Magnetization steps of spins 1 on a sawtooth ring of 6 triangles

All 12 sites have spin s = 1. H = Σ J Sᵢ·Sⱼ over 18 bonds:
J = 2 on 1–2, 1–12, 2–3, 3–4, 4–5, 5–6, 6–7, 7–8, 8–9, 9–10, 10–11, 11–12
J = 1 on 1–3, 1–11, 3–5, 5–7, 7–9, 9–11
Bound the lowest energy E(S) of each total spin. With M the total Sᶻ, which M are provably the ground state's in H − hM?

Bounds on E(S) are rounded outwards (lower ones down, upper ones up). Gaps, steps and percentages come from the printed numbers.

The polarized state has E(12) = 12×2 + 6×1 = 30. A magnon Σ uᵢS⁻ᵢ lowers this by ε if εuᵢ = Σⱼ J sⱼ(uᵢ − uⱼ). Here Σⱼ J sⱼ is 6 on {1,3,5,7,9,11} and 4 on {2,4,6,8,10,12}, which leads to ε(ε − 1)²(ε − 3)²(ε − 4)(ε − 8)⁶ = 0. The largest ε is 8 (6-fold). With each spin split into 2s spins 1/2, magnons are bosons whose hard cores and SᶻSᶻ repulsion (J > 0) only raise the energy, so E(12 − k) ≥ 30 − 8k, and ε is the saturation field. A mode with this ε has u = 2 on {1} and −1 on {2,12}, and 0 elsewhere. Others live on {4,5,6} and {8,9,10}. No bond joins these sets, so the bound is attained for k ≤ 3, and M jumps by at least 3 at h = 8.

For S = 9, split H − 9M into solvable pieces, whose minima add up to a lower bound. S(A) sums the spins on the sites A, and a ⊗ b → c gives the sizes of two spins and of their sum. M′ is a piece's own M:
  S₁·S(2,12) − 3M′ is least at 1 ⊗ 2 → 2: −1 − 3×2 = −7; likewise S₃·S(2,4), S₅·S(4,6), S₇·S(6,8), S₉·S(8,10) and S₁₁·S(10,12)
  0.5 S(1,2,3)² − 3M′ is least at spin 2: 0.5×6 − 3×2 = −3; likewise S(1,11,12)², S(3,4,5)², S(5,6,7)², S(7,8,9)² and S(9,10,11)²
Bonds in several pieces get their full J: 2×1 = 2 on 1–2 (and bonds equivalent by symmetry). The pieces' fields total 3×3 = 9 on every site. Subtract the squares' s(s+1) terms, 18. The sum is −6×7 − 6×3 − 18 = −78, so at M = S, E(S) ≥ −78 + 9S.

A moment bound minimizes ⟨H⟩ requiring only ⟨O†O⟩ ≥ 0 for spin polynomials O of a given degree (at degree 3, scalars and vectors on connected sites), and that S² acts as S(S+1) in the moments used. From degree 2 it also uses two facts about a sector's lowest state: ⟨[H, Sᵢ·Sⱼ×Sₖ]⟩ = 0, and ⟨[O, [H, O]]⟩ ≥ 0 for O = Σ c Sᵢ·Sⱼ. At S = 9 the sizes are 9 (<0.1 s), 223 (0.3 s) and 798 (1 s) moments. Certified bounds on E(S), with the pieces retuned for each S:
S | multiplets | magnons ≥ | pieces ≥ | degree 1 ≥ | degree 2 ≥ | degree 3 ≥ | trial ≤
11 | 11 | 22.000 | 21.000 | 7.999 | 21.106 | 21.793 | 22.000
10 | 66 | 14.000 | 12.000 | 0.666 | 12.894 | 13.683 | 14.000
9 | 274 | 6.000 | 3.000 | −6.001 | 5.368 | 5.878 | 6.000
8 | 869 | −2.000 | −5.334 | −12.001 | −1.471 | −0.983 | −0.623
7 | 2211 | −10.000 | −12.000 | −17.334 | −7.618 | −7.095 | −6.456
6 | 4642 | −18.000 | −18.000 | −22.001 | −13.069 | −12.517 | −12.062
5 | 8162 | −26.000 | −24.000 | −26.001 | −17.815 | −17.271 | −16.693
4 | 12,078 | −34.000 | −29.000 | −29.334 | −21.844 | −21.297 | −20.753
3 | 14,938 | −42.000 | −33.000 | −32.001 | −25.117 | −24.575 | −24.074
2 | 15,026 | −50.000 | −36.000 | −34.001 | −27.587 | −27.105 | −26.566
1 | 11,298 | −58.000 | −36.000 | −35.334 | −29.184 | −28.846 | −28.307
0 | 4213 | −66.000 | −36.000 | −36.001 | −29.896 | −29.664 | −29.629

Relative to the spectrum's width, about 30 + 29.629 = 59.629, the worst gaps to the trial energies are 61% for magnons (at S = 0), 16% for pieces (at S = 2), 23% for degree 1 (at S = 11), 1.9% for degree 2 (at S = 7) and 1.1% for degree 3 (at S = 7).

M = S is lowest wherever its trial energy − hS is below the lower bound − hS′ of every other spin S′. That proves these steps below saturation:
  M = 0 between h = 0 and −28.846 + 29.629 = 0.783
  M = 8 between h = −0.623 + 7.095 = 6.472 and 6 + 0.623 = 6.623
  M = 9 between h = 6 + 0.983 = 6.983 and 14 − 6 = 8
The widest of these, at 3/4 of the full M, spans 13% of the saturation field. The table leaves M = 1, 2, 3, 4, 5, 6 and 7 undecided.